Keeping one direction of a positive remainder for a quadratic-plus-quartic potential in three dimensions

(a) A particle in three dimensions has H = −∇² + V with V = r⁴/2 − r²/4 (ħ²/2m = 1). E₀ is its lowest energy with angular momentum ℓ = 1. Compare V with a solvable potential, then improve that bound by the Cauchy–Schwarz inequality.
(b) As in (a), with V = 4r⁴ − r²/4.
(c) As in (a), with V = 9r⁴ − r²/4.

Bounds are rounded outwards (lower ones down, upper ones up). Percentages come from the rounded numbers as printed.

(a) Writing ψ = rYf(r), with Y a spherical harmonic, makes f a radial function in 5 dimensions, with ∇²f = f″ + 4f′/r and weight r⁴.

With the harmonic potential V₀ = 9r²/4, H₀ has levels eₙ = (3/2)(4n + 5). It has φ = e^(−3r²/4) at energy e₀ = 15/2 and a gap Δ = 6 above it. The remainder P = V − V₀ + 25/8 is nonnegative,
  V − V₀ + 25/8 = r⁴/2 − 5r²/2 + 25/8 = (1/2)(r² − 5/2)² ≥ 0
and dropping it gives E₀ ≥ 15/2 − 25/8 = 35/8.

Keep instead P ≥ |Pφ⟩⟨Pφ|/⟨P⟩ and H₀ ≥ e₀ + Δ(1 − |φ⟩⟨φ|). Their sum exceeds e₀ by at least the lower eigenvalue δ of a 2 × 2 matrix on the span of φ and Pφ, with trace Δ + ⟨P²⟩/⟨P⟩ and determinant Δ⟨P⟩. Averaging over the normalized φ², ⟨rⁿ⁺²⟩/⟨rⁿ⟩ = (n + 5)/3, so ⟨r²⟩ = 5/3, ⟨r⁴⟩ = 35/9, ⟨r⁶⟩ = 35/3 and ⟨r⁸⟩ = 385/9. Then
  ⟨P⟩ = ⟨r⁴/2 − 5r²/2 + 25/8⟩ = 35/18 − 25/6 + 25/8 = 65/72
  ⟨P²⟩ = ⟨r⁸/4 − 5r⁶/2 + 75r⁴/8 − 125r²/8 + 625/64⟩ = 385/36 − 175/6 + 875/24 − 625/24 + 625/64 = 985/576
  trace = 6 + (985/576)/(65/72) = 821/104 and determinant = 65/12
so E₀ ≥ 35/8 + δ = 35/8 + 821/208 − √((821/208)² − 65/12) > 5.1341. From above, φ itself gives E₀ ≤ 35/8 + 65/72 = 95/18 < 5.2778.

Take f = (1 + 2r²/3)φ with φ = e^(−r²), so that f′/φ = −4r³/3 − 2r/3. Averaging over the normalized φ², ⟨rⁿ⁺²⟩/⟨rⁿ⟩ = (n + 5)/4, so ⟨r²⟩ = 5/4, ⟨r⁴⟩ = 35/16, ⟨r⁶⟩ = 315/64 and ⟨r⁸⟩ = 3465/256. Then
  norm = ⟨4r⁴/9 + 4r²/3 + 1⟩ = 35/36 + 5/3 + 1 = 131/36
  kinetic = ⟨16r⁶/9 + 16r⁴/9 + 4r²/9⟩ = 35/4 + 35/9 + 5/9 = 475/36
  potential = ⟨2r⁸/9 + 5r⁶/9 + r⁴/6 − r²/4⟩ = 385/128 + 175/64 + 35/96 − 5/16 = 2225/384
and E₀ ≤ (475/36 + 2225/384)/(131/36) = 21875/4192 < 5.2183.

So 5.1341 ≤ E₀ ≤ 5.2183, a gap of 1.6% of the height above the bottom of the well (5.24). Numerically (uncertified) E₀ ≈ 5.21349. On the same scale the lower bounds 4.3750 and 5.1341 miss it by 16% and 1.5%, and the upper bounds 5.2778 and 5.2183 by 1.2% and 0.092%. The projection recovers 91% of what dropping P lost.

(b) With the harmonic potential V₀ = 9r², H₀ has levels eₙ = 3(4n + 5). It has φ = e^(−3r²/2) at energy e₀ = 15 and a gap Δ = 12 above it. The remainder P = V − V₀ + 43/8 is nonnegative,
  V − V₀ + 43/8 = 4r⁴ − 37r²/4 + 43/8 = 4(r² − 37/32)² + 7/256 ≥ 0
and dropping it gives E₀ ≥ 15 − 43/8 = 77/8.

Averaging over the normalized φ², ⟨rⁿ⁺²⟩/⟨rⁿ⟩ = (n + 5)/6, so ⟨r²⟩ = 5/6, ⟨r⁴⟩ = 35/36, ⟨r⁶⟩ = 35/24 and ⟨r⁸⟩ = 385/144. Then
  ⟨P⟩ = ⟨4r⁴ − 37r²/4 + 43/8⟩ = 35/9 − 185/24 + 43/8 = 14/9
  ⟨P²⟩ = ⟨16r⁸ − 74r⁶ + 2057r⁴/16 − 1591r²/16 + 1849/64⟩ = 385/9 − 1295/12 + 71995/576 − 7955/96 + 1849/64 = 1693/288
  trace = 12 + (1693/288)/(14/9) = 7069/448 and determinant = 56/3
so E₀ ≥ 77/8 + δ = 77/8 + 7069/896 − √((7069/896)² − 56/3) > 10.913. From above, φ itself gives E₀ ≤ 77/8 + 14/9 = 805/72 < 11.181.

Take f = (1 + 4r²/3)φ with φ = e^(−2r²), so that f′/φ = −16r³/3 − 4r/3. Averaging over the normalized φ², ⟨rⁿ⁺²⟩/⟨rⁿ⟩ = (n + 5)/8, so ⟨r²⟩ = 5/8, ⟨r⁴⟩ = 35/64, ⟨r⁶⟩ = 315/512 and ⟨r⁸⟩ = 3465/4096. Then
  norm = ⟨16r⁴/9 + 8r²/3 + 1⟩ = 35/36 + 5/3 + 1 = 131/36
  kinetic = ⟨256r⁶/9 + 128r⁴/9 + 16r²/9⟩ = 35/2 + 70/9 + 10/9 = 475/18
  potential = ⟨64r⁸/9 + 92r⁶/9 + 10r⁴/3 − r²/4⟩ = 385/64 + 805/128 + 175/96 − 5/32 = 5365/384
and E₀ ≤ (475/18 + 5365/384)/(131/36) = 46495/4192 < 11.092.

So 10.913 ≤ E₀ ≤ 11.092, a gap of 1.6% of the height above the bottom of the well (11.1). Numerically (uncertified) E₀ ≈ 11.0729. On the same scale the lower bounds 9.625 and 10.913 miss it by 13% and 1.4%, and the upper bounds 11.181 and 11.092 by 0.97% and 0.17%. The projection recovers 89% of what dropping P lost.

(c) With the harmonic potential V₀ = 81r²/4, H₀ has levels eₙ = (9/2)(4n + 5). It has φ = e^(−9r²/4) at energy e₀ = 45/2 and a gap Δ = 18 above it. The remainder P = V − V₀ + 47/4 is nonnegative,
  V − V₀ + 47/4 = 9r⁴ − 41r²/2 + 47/4 = 9(r² − 41/36)² + 11/144 ≥ 0
and dropping it gives E₀ ≥ 45/2 − 47/4 = 43/4.

Averaging over the normalized φ², ⟨rⁿ⁺²⟩/⟨rⁿ⟩ = (n + 5)/9, so ⟨r²⟩ = 5/9, ⟨r⁴⟩ = 35/81, ⟨r⁶⟩ = 35/81 and ⟨r⁸⟩ = 385/729. Then
  ⟨P⟩ = ⟨9r⁴ − 41r²/2 + 47/4⟩ = 35/9 − 205/18 + 47/4 = 17/4
  ⟨P²⟩ = ⟨81r⁸ − 369r⁶ + 2527r⁴/4 − 1927r²/4 + 2209/16⟩ = 385/9 − 1435/9 + 88445/324 − 9635/36 + 2209/16 = 34649/1296
  trace = 18 + (34649/1296)/(17/4) = 133793/5508 and determinant = 153/2
so E₀ ≥ 43/4 + δ = 43/4 + 133793/11016 − √((133793/11016)² − 153/2) > 14.468. From above, φ itself gives E₀ ≤ 43/4 + 17/4 = 15.

Take f = (1 + r²)φ with φ = e^(−5r²/2), so that f′/φ = −5r³ − 3r. Averaging over the normalized φ², ⟨rⁿ⁺²⟩/⟨rⁿ⟩ = (n + 5)/10, so ⟨r²⟩ = 1/2, ⟨r⁴⟩ = 7/20, ⟨r⁶⟩ = 63/200 and ⟨r⁸⟩ = 693/2000. Then
  norm = ⟨r⁴ + 2r² + 1⟩ = 7/20 + 1 + 1 = 47/20
  kinetic = ⟨25r⁶ + 30r⁴ + 9r²⟩ = 63/8 + 21/2 + 9/2 = 183/8
  potential = ⟨9r⁸ + 71r⁶/4 + 17r⁴/2 − r²/4⟩ = 6237/2000 + 4473/800 + 119/40 − 1/8 = 46239/4000
and E₀ ≤ (183/8 + 46239/4000)/(47/20) = 137739/9400 < 14.654.

So 14.468 ≤ E₀ ≤ 14.654, a gap of 1.3% of the height above the bottom of the well (14.6). Numerically (uncertified) E₀ ≈ 14.6254. On the same scale the lower bounds 10.750 and 14.468 miss it by 27% and 1.1%, and the upper bounds 15.000 and 14.654 by 2.6% and 0.20%. The projection recovers 96% of what dropping P lost.